Casimir inequalities for a spin-½ Heisenberg strip with four sites, one triangle, one square and one pendant spin per cell

Each cell n ∈ ℤ has spins aₙ, bₙ, cₙ and dₙ of length ½ (ħ = 1), and

H = Σₙ [3 (aₙ·bₙ + bₙ·aₙ₊₁ + cₙ·dₙ) + 2 (aₙ·cₙ + cₙ·aₙ₊₁ + bₙ·bₙ₊₁)].

Bound the ground-state energy per cell, e, in exact rationals by adding angular momenta.

Bounds and percentage ranges are rounded outwards (lower ends down, upper ends up). The gap and percentages come from the printed bounds.

Averaged over n, let x = ⟨aₙ·bₙ + bₙ·aₙ₊₁⟩/2, y = ⟨aₙ·cₙ + cₙ·aₙ₊₁⟩/2, z = ⟨bₙ·bₙ₊₁⟩ and u = ⟨cₙ·dₙ⟩, so that e = 6x + 4y + 2z + 3u. A block here is two groups of spins, with one coupling inside each and one between them. The pairs in a group of total length A add up to [A(A + 1) − Σs(s + 1)]/2, and groups of lengths A ≥ B have a scalar product in [−B(A + 1), AB]. A block's lowest level, averaged over its images under the lattice's symmetries, is a linear inequality on the means, and a linear program combines these.

Single bonds give x ≥ −3/4, y ≥ −3/4, z ≥ −3/4 and u ≥ −3/4, so e ≥ −9/2 − 3 − 3/2 − 9/4 = −45/4 = −11.25.

Blocks of three spins:
- b₁·(a₁ + a₂) ≥ −½×(1 + 1), so x ≥ −1/2 (the last optimum had −3/4).
- (b₁ + a₂ + b₂)² ≥ 3/4 (spin ½ or more) puts its three pairs' sum at or above (3/4 − 3×3/4)/2, so 2x + z ≥ −3/4 (was −9/4).
- c₁·(a₁ + a₂) ≥ −½×(1 + 1), so y ≥ −1/2 (was −3/4).
- c₁·(d₁ + a₂) ≥ −½×(1 + 1), so y + u ≥ −1 (was −3/2).
Then e = 2x + 2(2x + z) + y + 3(y + u) ≥ −1 − 3/2 − 1/2 − 3 = −6. An optimal point is x = −1/2, y = −1/2, z = 1/4, u = −1/2.

Blocks of four spins:
- a₂·(b₁ + c₁ + b₂) ≥ −½×(3/2 + 1), so 2x + y ≥ −5/4 (was −3/2).
Then e = (2x + y) + 2(2x + z) + 3(y + u) ≥ −5/4 − 3/2 − 3 = −23/4 = −5.75. An optimal point is x = −1/2, y = −1/4, z = 1/4, u = −3/4. Such blocks of five or six gain nothing in x, y, z and u alone.

All two-group blocks of up to six among nine consecutive spins (ordered a₁, b₁, c₁, d₁, a₂, …), with 23 unknowns, stay at −23/4.

From above, take products of blocks in which two groups at full length are coupled to their least total spin. The projection theorem gives the moments, and a bond between blocks has their product. Periods of 1 and 2 cells were searched.
- Single spins, repeated every cell: point a₁, d₁ up and b₁, c₁ down. Then x = −1/4, y = −1/4, z = 1/4 and u = −1/4, so e ≤ −11/4 = −2.75.
- Pairs, repeated every cell: couple a₁ with b₁ to a singlet, so that ⟨a₁·b₁⟩ = −3/4; likewise c₁ with d₁. Then x = (−3/4 + 0)/2 = −3/8, y = 0, z = 0 and u = −3/4, so e ≤ −9/2 = −4.5.
- Up to five spins: nothing lower was found.

Numerically, locally translation-invariant density matrices on 11 spins certify e ≥ −5.032 (0.7 s for the best cluster tried), and a matrix-product state of bond dimension 32 certifies e ≤ −4.953 (1 s). The gap between the rational bounds −23/4 and −9/2 is 1.25, about 25% of |e| ≈ 4.953. By the numerical bounds, the rational lower bound's own error is 57 to 64% of that gap.

The matrix-product state has x = −0.4166, y = −0.1858, z = 0.1530 and u = −0.6720 (uncertified). Its excess over −23/4 is the sum of each inequality's slack times its multiplier:

inequality | slack | multiplier | product
2x + y ≥ −5/4 | 0.2310 | 1 | 0.2310
2x + z ≥ −3/4 | 0.0698 | 2 | 0.1396
y + u ≥ −1 | 0.1422 | 3 | 0.4266

These products, from the rounded means, add up to 0.7972.

With coupling J on the x and u bonds, e = 2Jx + 4y + 2z + Ju. Other blocks then matter too:
- b₂·(b₁ + b₃) ≥ −½×(1 + 1), so z ≥ −1/2.
- c₁·(a₁ + d₁ + a₂) ≥ −½×(3/2 + 1), so 2y + u ≥ −5/4.

J | optimal x, y, z, u | e ≥
0 to 2 | −1/8, −1/2, −1/2, −1/4 | −3 − (1/2)J
2 to 8 | −1/2, −1/4, 1/4, −3/4 | −1/2 − (7/4)J